LiH³⁺ at a bond length of 1 in a spheroidal cavity and in an electric field: a lower bound from the local energy, built term by term

An electron moves around two fixed nuclei on the z axis: A, of charge 3, at z = −0.5, and B, of charge 1, at z = 0.5. Its distances are a from A and b from B. An electric field of 8 is parallel to z. A hard wall confines it to a + b ≤ 2. E is the ground-state energy. In atomic units, without the constant Coulomb energy between A and B,
  H = −∇²/2 + V, with V = −3/a − 1/b + 8z.
A large variational calculation gives E ≈ −6.3358 (computed). The task is to prove a lower bound without a basis set.

The configurations are |a − b| ≤ 1 ≤ a + b ≤ 2. Let c = (a² + b² − 1)/(2ab), the cosine of the angle between the directions to A and B. Also z = (a² − b²)/2. The lowest state is unique and has no nodes, so it is a function of a and b. With Δ = ∇²,
  |∇a|² = 1, |∇b|² = 1, ∇a·∇b = c, Δa = 2/a, Δb = 2/b.

The local energy of φ = exp(−S) is
  W = Hφ/φ = V + ΔS/2 − |∇S|²/2.
For any state ψ of this form, integration by parts gives ⟨ψ|H − W|ψ⟩ = ∫|∇ψ − ψ∇φ/φ|²/2 ≥ 0, so E ≥ inf W (Barta's inequality). Here S must be finite inside the region. It may have cusps, but no kink across a surface, which would add a delta function to W. W is concave in the coefficients of S, so optimizing them is a convex problem with one constraint for each configuration, and only a few constraints are active. Adding a multiple of f to S changes W at the rate Δf/2 − ∇S·∇f. It can raise the best bound by at most its coefficient times the sum of these rates, weighted by the active constraints' Lagrange multipliers. Limits are for ε → 0⁺. Where W diverges, the constraint is that its leading coefficient is not negative, and the rates are those of that coefficient. The rates use the printed coefficients. Multipliers and optimized values are only computed. The multipliers add up to 1, apart from those where W diverges, and negligible ones are left out. “Proved” means that W ≥ the bound, with its denominators cleared, was verified rigorously for all configurations by Bernstein subdivision. Proved bounds are rounded down, and the gaps and their percentages come from the bounds and E as printed.

Start with S = αa + βb + γ ln(2 − a − b), for which
  W = (α − 3)/a + (β − 1)/b + 8z − γ/(a(2 − a − b)) − γ/(b(2 − a − b)) − γ/(2 − a − b)² − γc/(2 − a − b)² − (α − γ/(2 − a − b))²/2 − (β − γ/(2 − a − b))²/2 − c(α − γ/(2 − a − b))(β − γ/(2 − a − b)).
With γ = −0.7, β = 0.3 and α = 2.3, E ≥ −12 is proved, which leaves a gap of 5.7 to the computed E.
At the optimum, the active constraints are:
  (1) a = 0.31, b = 1.31 (on the axis, on the side of A): multiplier 1
  (2) a = 1 + ε, b = ε (at B): εW → β − γ − 1, multiplier 5.5
  (3) a = ε, b = 1 + ε (at A): εW → α − γ − 3, multiplier 3
Constraint (1) lies on a = b − 1, where
  W = (β − 1)/b − 4(2b − 1) − γ/(b(3 − 2b)) − γ/((3 − 2b)(b − 1)) − 2γ/(3 − 2b)² + (α − 3)/(b − 1) − (α + β − 2γ/(3 − 2b))²/2.

Each new term comes from a scan of simple ones, with constants sized from the variational wave function. Every candidate in turn is added, with all the coefficients roughly optimized, and one is picked by how much of the gap it closes, with a penalty for a long Δf. The other candidates shown are sampled afterwards, favouring those that gain, but leaving out any that beat it or nearly tie. Pairs of the candidates shown are tried too, though some may be skipped. A pair is kept only if it looks clearly better than those tried that include the term picked and have no tiny coefficient. The search also tries dropping a term that it added earlier, or changing any constant in it. These tries are reported only when they are adopted.

Round 1. About 55 candidates are tried for a term δf, including these:
  f = b², Δf = 6.
  f = b²/(3 + b²), Δf = −6(b² − 9)/(3 + b²)³.
  f = a/(a + b), Δf = 2/(a(a + b)) − 2(2 + c)/(a + b)² − 2a/(b(a + b)²) + 4a(1 + c)/(a + b)³.
  f = ab, Δf = 2a/b + 2b/a + 2c.
  f = (a − b)², Δf = 12 − 4a/b − 4b/a − 4c.
With all the coefficients optimized again:
  f | rates at (1), (2), (3) | weighted sum | best δ | bound
  b² | −13, 0, 0 | −13 | −0.46 | −7.2
  b²/(3 + b²) | −2.0, 0, 0 | −2 | −2.5 | −7.6
  a/(a + b) | −1.3, −1, 1 | −3.8 | −1.2 | −8.2
  ab | −4.7, 1, 1 | 3.8 | 1.0 | −8.8
  (a − b)² | −4.9, −2, −2 | −22 | −0.23 | −7.9
Keep b², so that S = αa + βb + γ ln(2 − a − b) + δb².
With δ = −0.46, γ = −0.99, β = 0.01 and α = 2.23, E ≥ −7.23 is proved, which leaves a gap of 0.89.
At the optimum, the active constraints are:
  (1) a = 0.312, b = 1.093 (on the side of A): multiplier 0.788
  (2) a = 0.14, b = 0.86 (between A and B, on the side of A): multiplier 0.21
  (3) a = 1.48, b = 0.48 (on the axis, on the side of B): multiplier 0.002
  (4) a = 1 + ε, b = ε (at B): εW → β − γ − 1, multiplier 0.31
Constraint (2) lies on a = 0.5 + 0.5ℓ, b = 0.5 − 0.5ℓ for some ℓ, where
  W = 3δ + 4ℓ + 2(α − γ − 3)/(1 + ℓ) + 2(β − γ − 1)/(1 − ℓ) − (α − β − δ(1 − ℓ))²/2.

Round 2. About 50 candidates are tried for a term ηf, including these:
  f = (a − b)⁶, Δf = 12(a − b)⁵/a − 12(a − b)⁵/b + 60(1 − c)(a − b)⁴.
  f = ln(0.3 + a), Δf = 2/(a(0.3 + a)) − 1/(0.3 + a)².
  f = (a − b)⁴, Δf = 8(a − b)³/a − 8(a − b)³/b + 24(1 − c)(a − b)².
  f = ln(1.3 + a − b), Δf = 2/(a(1.3 + a − b)) − 2/(b(1.3 + a − b)) + 2(c − 1)/(1.3 + a − b)².
With all the coefficients optimized again:
  f | rates at (1), (2), (3), (4) | weighted sum | best η | bound
  (a − b)⁶ | 5.6, 16, −8.4, −6 | 5.9 | 0.035 | −7.08
  ln(0.3 + a) | −2.9, 6.8, −29, 0 | −0.92 | −0.14 | −7.14
  (a − b)⁴ | 3.3, 13, −5.6, −4 | 4.1 | 0.080 | −7.04
  ln(1.3 + a − b) | −1.3, −6.0, −0.61, −0.43 | −2.4 | −0.14 | −6.98
Keep ln(1.3 + a − b), so that S = αa + βb + γ ln(2 − a − b) + δb² + η ln(1.3 + a − b).
With η = −0.13, δ = −0.58, γ = −0.988, β = −0.04 and α = 2.446, E ≥ −6.99 is proved, which leaves a gap of 0.65.
At the optimum, the active constraints are:
  (1) a = 0.3, b = 1 (on the side of A): multiplier 0.867
  (2) a = 0.17, b = 1.17 (on the axis, on the side of A): multiplier 0.13
  (3) a = 1.475, b = 0.475 (on the axis, on the side of B): multiplier 0.003
  (4) a = 1 + ε, b = ε (at B): εW → β − γ − 10η/23 − 1, multiplier 0.5
  (5) a = ε, b = 1 + ε (at A): εW → α − γ + 10η/3 − 3, multiplier 0.23
Constraint (3) lies on a = 1 + b, where
  W = (23β − 10η − 23)/(23b) + 4(1 + 2b) + 3δ + (23α + 10η − 69)/(23(1 + b)) − γ/((1 + b)(1 − 2b)) − γ/(b(1 − 2b)) − 2γ/(1 − 2b)² − (α + β + 2δb − 2γ/(1 − 2b))²/2.

Round 3. About 50 candidates are tried for a term ζf, including these:
  f = ln(0.5 + a²), Δf = 6/(0.5 + a²) − 4a²/(0.5 + a²)².
  f = ln(2.2 − a − b), Δf = −2/(a(2.2 − a − b)) − 2/(b(2.2 − a − b)) − 2(1 + c)/(2.2 − a − b)².
  f = ln(0.05 + a²), Δf = 6/(0.05 + a²) − 4a²/(0.05 + a²)².
  f = (a − b)⁶.
With all the coefficients optimized again:
  f | rates at (1), (2), (3), (4), (5) | weighted sum | best ζ | bound
  ln(0.5 + a²) | 0.80, 2.9, −45, 0, 0 | 0.94 | 0.10 | −6.96
  ln(2.2 − a − b) | −1.0, −1.1, 290, −0.83, −0.83 | −0.75 | −0.29 | −6.89
  ln(0.05 + a²) | −3.6, 11, −54, 0, 0 | −1.9 | −0.047 | −6.96
  (a − b)⁶ | 6.5, −30, −8.6, −6, −6 | −2.7 | −0.091 | −6.81
Keep (a − b)⁶, so that S = αa + βb + γ ln(2 − a − b) + δb² + η ln(1.3 + a − b) + ζ(a − b)⁶.
With ζ = −0.09, η = −0.43, δ = −0.54, γ = −0.99, β = −0.63 and α = 2.91, E ≥ −6.83 is proved, which leaves a gap of 0.49.
At the optimum, the active constraints are:
  (1) a = 0.284, b = 0.997 (on the side of A): multiplier 0.788
  (2) a = 0.18, b = 1.18 (on the axis, on the side of A): multiplier 0.18
  (3) a = 0.935, b = 0.065 (between A and B, on the side of B): multiplier 0.03
  (4) a = 1.48, b = 0.48 (on the axis, on the side of B): multiplier 0.002

Round 4. About 45 candidates are tried for a term κf, including these:
  f = (a + b)², Δf = 12 + 4a/b + 4b/a + 4c.
  f = ab/(a + b), Δf = −2(ab − a⁴ − a³b − ab³ − b⁴)/(ab(a + b)³).
  f = a²/(0.1 + a²), Δf = 6/(0.1 + a²) − 14a²/(0.1 + a²)² + 8a⁴/(0.1 + a²)³.
  f = ln(2.2 − a − b).
  f = ln(1 + a), Δf = 2/(a(1 + a)) − 1/(1 + a)².
With all the coefficients optimized again:
  f | rates at (1), (2), (3), (4) | weighted sum | best κ | bound
  (a + b)² | 2.4, −0.88, 33, −390 | 1.9 | 0.067 | −6.74
  ab/(a + b) | −0.570, 0.642, 14.8, −31.2 | 0.048 | no gain (meaning under about 1% of what is left to gain)
  a²/(0.1 + a²) | −2.7, 3.1, −0.59, −2.9 | −1.6 | −0.068 | −6.74
  ln(2.2 − a − b) | −1.4, −0.70, −14, 380 | −0.89 | −0.31 | −6.70
  ln(1 + a) | −0.44, 0.87, −0.96, −20 | −0.26 | −0.44 | −6.78
Keep ln(2.2 − a − b), so that S = αa + βb + γ ln(2 − a − b) + δb² + η ln(1.3 + a − b) + ζ(a − b)⁶ + κ ln(2.2 − a − b).
With κ = −0.3, ζ = −0.1, η = −0.46, δ = −0.56, γ = −0.866, β = −0.763 and α = 2.818, E ≥ −6.72 is proved, which leaves a gap of 0.38.
At the optimum, the active constraints are:
  (1) a = 0.336, b = 1.079 (on the side of A): multiplier 0.8
  (2) a = 0.19, b = 0.81 (between A and B, on the side of A): multiplier 0.16
  (3) a = 0.92, b = 0.08 (between A and B, on the side of B): multiplier 0.03
  (4) a = 1.45, b = 0.45 (on the axis, on the side of B): multiplier 0.01
  (5) a = ε, b = 1 + ε (at A): εW → α − γ − 6ζ + 10η/3 − 5κ/6 − 3, multiplier 0.96

Round 5. About 40 candidates are tried for a term νf, including these:
  f = ln(0.05 + a²).
  f = (a − b)²/(0.5 + (a − b)²), Δf = 4(1 − 9a² + 18ab − 9b² + 2a⁴ − 8a³b + 12a²b² − 8ab³ + 2b⁴)/(ab(1 + 2a² − 4ab + 2b²)³).
  f = (a − b)²/(2 + (a − b)²), Δf = 4(2 − 9a² + 18ab − 9b² + a⁴ − 4a³b + 6a²b² − 4ab³ + b⁴)/(ab(2 + a² − 2ab + b²)³).
  f = ln(1.1 + a − b), Δf = 2/(a(1.1 + a − b)) − 2/(b(1.1 + a − b)) + 2(c − 1)/(1.1 + a − b)².
  f = b/(0.1 + a), Δf = 2/(b(0.1 + a)) − 2b/(a(0.1 + a)²) − 2c/(0.1 + a)² + 2b/(0.1 + a)³.
One more from the sample is left out, because its weighted sum of rates is unreliable.
With all the coefficients optimized again:
  f | rates at (1), (2), (3), (4), (5) | weighted sum | best ν | bound
  ln(0.05 + a²) | −7.5, 11, −4.4, −28, 0 | −4.7 | −0.0052 | −6.68
  (a − b)²/(0.5 + (a − b)²) | −0.58, 0.063, −12, −0.68, −0.44 | −1.2 | −0.016 | −6.69
  (a − b)²/(2 + (a − b)²) | 0.077, 1.6, −7.8, −0.68, −0.44 | −0.35 | −0.059 | −6.69
  ln(1.1 + a − b) | −5.0, −14, −9.2, −0.73, 10 | 3.1 | 0.034 | −6.62
  b/(0.1 + a) | 15, 41, 16, −8.5, −100 | −77 | −0.00032 | −6.68
Keep ln(1.1 + a − b), so that S = αa + βb + γ ln(2 − a − b) + δb² + η ln(1.3 + a − b) + ζ(a − b)⁶ + κ ln(2.2 − a − b) + ν ln(1.1 + a − b).
With ν = 0.03, κ = −0.35, ζ = −0.09, η = −0.53, δ = −0.574, γ = −0.84, β = −0.786 and α = 2.81, E ≥ −6.64 is proved, which leaves a gap of 0.30.
At the optimum, the active constraints are:
  (1) a = 0.305, b = 1.091 (on the side of A): multiplier 0.75
  (2) a = 0.325, b = 0.675 (between A and B, on the side of A): multiplier 0.19
  (3) a = 1.445, b = 0.445 (on the axis, on the side of B): multiplier 0.02
  (4) a = 0.935, b = 0.065 (between A and B, on the side of B): multiplier 0.02
  (5) a = 0.015, b = 0.985 (between A and B, on the side of A): multiplier 0.02

Round 6. About 35 candidates are tried for a term τf, including these:
  f = a²/(0.1 + a²).
  f = b²/(3 + b²).
  f = 1/(a² + b²), Δf = −4(2 − a² − b²)/(a² + b²)³.
  f = ln(2 + (a − b)²), Δf = 4(a − b)/(a(2 + (a − b)²)) − 4(a − b)/(b(2 + (a − b)²)) + 4(1 − c)/(2 + (a − b)²) + 8(a − b)²(c − 1)/(2 + (a − b)²)².
  f = ln(a² + b²), Δf = 4(1 + a² + b²)/(a² + b²)².
  f = ln(0.1 + a), Δf = 2/(a(0.1 + a)) − 1/(0.1 + a)².
With all the coefficients optimized again:
  f | rates at (1), (2), (3), (4), (5) | weighted sum | best τ | bound
  a²/(0.1 + a²) | −3.8, −2.9, −1.2, −0.59, 29 | −2.9 | −0.024 | −6.589
  b²/(3 + b²) | −0.504, 1.75, −4.16, 1.11, 1.47 | −0.077 | −1.0 | −6.610
  1/(a² + b²) | 3.8, −24, 14, 2.7, −8.2 | −1.5 | no gain
  ln(2 + (a − b)²) | −0.048, 3.3, −1.0, −12, −39 | −0.45 | −0.030 | −6.620
  ln(a² + b²) | −2.93, 14.1, −30.2, −0.429, 9.99 | 0.069 | no gain
  ln(0.1 + a) | −5.1, −3.4, −12, −2.0, 520 | 5.6 | 0.0043 | −6.611
Some of their pairs, including the one that looked best, as τf + ξg:
  f | g | best τ, ξ | bound
  ln(2 + (a − b)²) | ln(a² + b²) | −0.48, 0.11 | −6.558
  a²/(0.1 + a²) | ln(0.1 + a) | −0.034, −0.011 | −6.574
  b²/(3 + b²) | ln(a² + b²) | −2.1, 0.13 | −6.516
  a²/(0.1 + a²) | b²/(3 + b²) | −0.052, −1.2 | −6.582
Keep b²/(3 + b²) and ln(a² + b²), so that S = αa + βb + γ ln(2 − a − b) + δb² + η ln(1.3 + a − b) + ζ(a − b)⁶ + κ ln(2.2 − a − b) + ν ln(1.1 + a − b) + τb²/(3 + b²) + ξ ln(a² + b²).
With ξ = 0.14, τ = −2.2, ν = 0.03, κ = −0.2, ζ = −0.09, η = −0.503, δ = −0.355, γ = −0.92, β = −0.575 and α = 2.7692, E ≥ −6.524 is proved, which leaves a gap of 0.19.

In all, S = 2.7692a − 0.575b − 0.92 ln(2 − a − b) − 0.355b² − 0.503 ln(1.3 + a − b) − 0.09(a − b)⁶ − 0.2 ln(2.2 − a − b) + 0.03 ln(1.1 + a − b) − 2.2b²/(3 + b²) + 0.14 ln(a² + b²)
gives E ≥ −6.524. The gap is 3.3% of the first one. Optimized, all the terms give −6.516, and leaving out one that was added earlier would give:
  without b²: −6.65
  without ln(1.3 + a − b): −6.75
  without (a − b)⁶: −6.66
  without ln(2.2 − a − b): −6.56
  without ln(1.1 + a − b): −6.59
  without b²/(3 + b²): −6.62